Two qubits with YY coupling, and one mode with transverse coupling

With Pauli matrices X, Y, Z and an untruncated oscillator a, in units of a's quantum,
H = 0.5(Z₁ + Z₂) − 0.25Y₁Y₂ + a†a + 0.4X₁(a + a†).
Bound the ground energy E from below, by sums of squares and by constraints on the ground state's moments.

Bounds are rounded outwards (lower ones down, upper ones up). Gaps and percentages come from the printed numbers, unless stated otherwise.

H is real and commutes with Z₁Z₂(−1)^(a†a). A Ritz state with up to 6 quanta gives E ≤ −1.11166594, which is S ≈ 0.0809 below the uncoupled level at −1.0308. Dropping the square A†A with A = 0.4X₁ + a leaves −0.16 + 0.5(Z₁ + Z₂) − 0.25Y₁Y₂, so E ≥ −1.1908, a gap of 0.98 S.

Any other squares A†A may be dropped too, if what remains acts on the qubits alone. Letting A combine a, a† and qubit operators of the same symmetry gives −1.1150, closing 96% of that gap. Further terms in A, the best pair first, with the runners-up in brackets:
Z₁Z₂a and Z₁Z₂a†: −1.11180, 99.8% closed (in their place, the pair with Z₁a would reach about −1.11181 and that with Z₂a −1.11390).

Pruned and rounded, such a certificate is H = R + Σ Qᵢⱼvᵢ†vⱼ, with Q positive semidefinite and given by its lower triangle:
v = (X₁, iY₁, iZ₁Y₂, a, a†),
Q = [0.33; −0.25, 0.222; −0.065, 0.058, 0.016; 0.307, −0.089, −0.023, 0.961; 0.093, −0.089, −0.023, 0, 0.039].
Expanding reproduces H's terms with oscillators, here up to adjoints:
X₁a: 0.307 + 0.093 = 0.4
a†a: 0.961 + 0.039 = 1
iY₁a: 0.089 − 0.089 = 0
iZ₁Y₂a: 0.023 − 0.023 = 0
What remains is R = −0.607 + 0.5Z₂ − 0.12Y₁Y₂, whose lowest eigenvalue gives E ≥ −1.122. This short version closes 87% of the first gap.

Allowing every A that is linear in the oscillator is the same as minimizing ⟨H⟩ over moments of degree 2 with all ⟨A†A⟩ ≥ 0, and gives −1.111753. An eigenstate also has ⟨[H, O]⟩ = 0, which that optimum violates. Of the most violated cases, these four gain most, with shares from unrounded bounds:
[H, X₁X₂a²] = −0.8X₂a − 2X₁X₂a² + i(X₁Y₂a² + Y₁X₂a²) has the mean 0.018. Imposed alone, it closes 65% of what is left.
[H, iX₁Y₂a²] = −0.8iY₂a − 0.5Z₁a² + X₁X₂a² − Y₁Y₂a² − 2iX₁Y₂a² has the mean −0.017. Imposed alone, it closes 63% of what is left.
[H, iX₁Y₂a†a] = 0.4i(Y₂a − Y₂a†) − 0.5Z₁a†a + X₁X₂a†a − Y₁Y₂a†a has the mean −0.0031. Imposed alone, it closes 43% of what is left.
[H, X₂a] = −0.4X₁X₂ − X₂a + iY₂a + 0.5iY₁Z₂a has the mean −0.0039. Imposed alone, it closes 10% of what is left.
A ground state has ⟨O†[H, O]⟩ ≥ 0 as well, since O cannot lower its energy. One case limits the fourth moment:
O = a²: ⟨0.8X₁a†²a + 2a†²a²⟩ ≤ 0.

In the table O runs over the products whose commutator fits the degree, and ⟨Oᵢ†[H, Oⱼ]⟩ is a positive matrix.
constraints | moments | lower bound | gap/S | time
degree 2: squares | 27 | −1.111753 | 0.0011 | 10 ms
and [H, O] | 27 | −1.111678 | 1.5e-4 | 20 ms
and O†[H, O] | 27 | −1.11166677 | 1.0e-5 | 50 ms
degree 4: squares alone | 65 | −1.111753 | 0.0011 | 40 ms
and O†[H, O] for O = a² | 65 | −1.11166604 | 1.2e-6 | 40 ms
and [H, O] | 65 | −1.11166596 | 2.5e-7 | 40 ms
and O†[H, O] | 65 | −1.11166595* | 1.2e-7 | 0.1 s
*Proved, but the solver was too inaccurate to tell whether these constraints give more.
Squares of degree 4 alone gain nothing, as their quartic terms cannot cancel. The solver's residuals are bounded with the ground state's ‖aᵏψ‖ ≤ 0.4ᵏ, which follows from taking those powers for O. Maximizing ⟨H⟩ under the last row's constraints gives E ≤ −1.1116659 with no trial state.

With ⟨H⟩ held below the Ritz bound, the sixth row encloses these moments of the equal mixture of ground states:
moment | first row's optimum (uncertified) | proved
⟨Z₁⟩ | −0.894 | [−0.8939, −0.8938]
⟨Z₂⟩ | −0.974 | [−0.9737, −0.9736]
⟨Y₁Y₂⟩ | 0.223 | [0.2238, 0.2239]
⟨X₁a⟩ | −0.212 | [−0.2108, −0.2107]
⟨a²⟩ | 0.085 | [0.0842, 0.0843]
⟨a†a⟩ | 0.047 | [0.0466, 0.0467]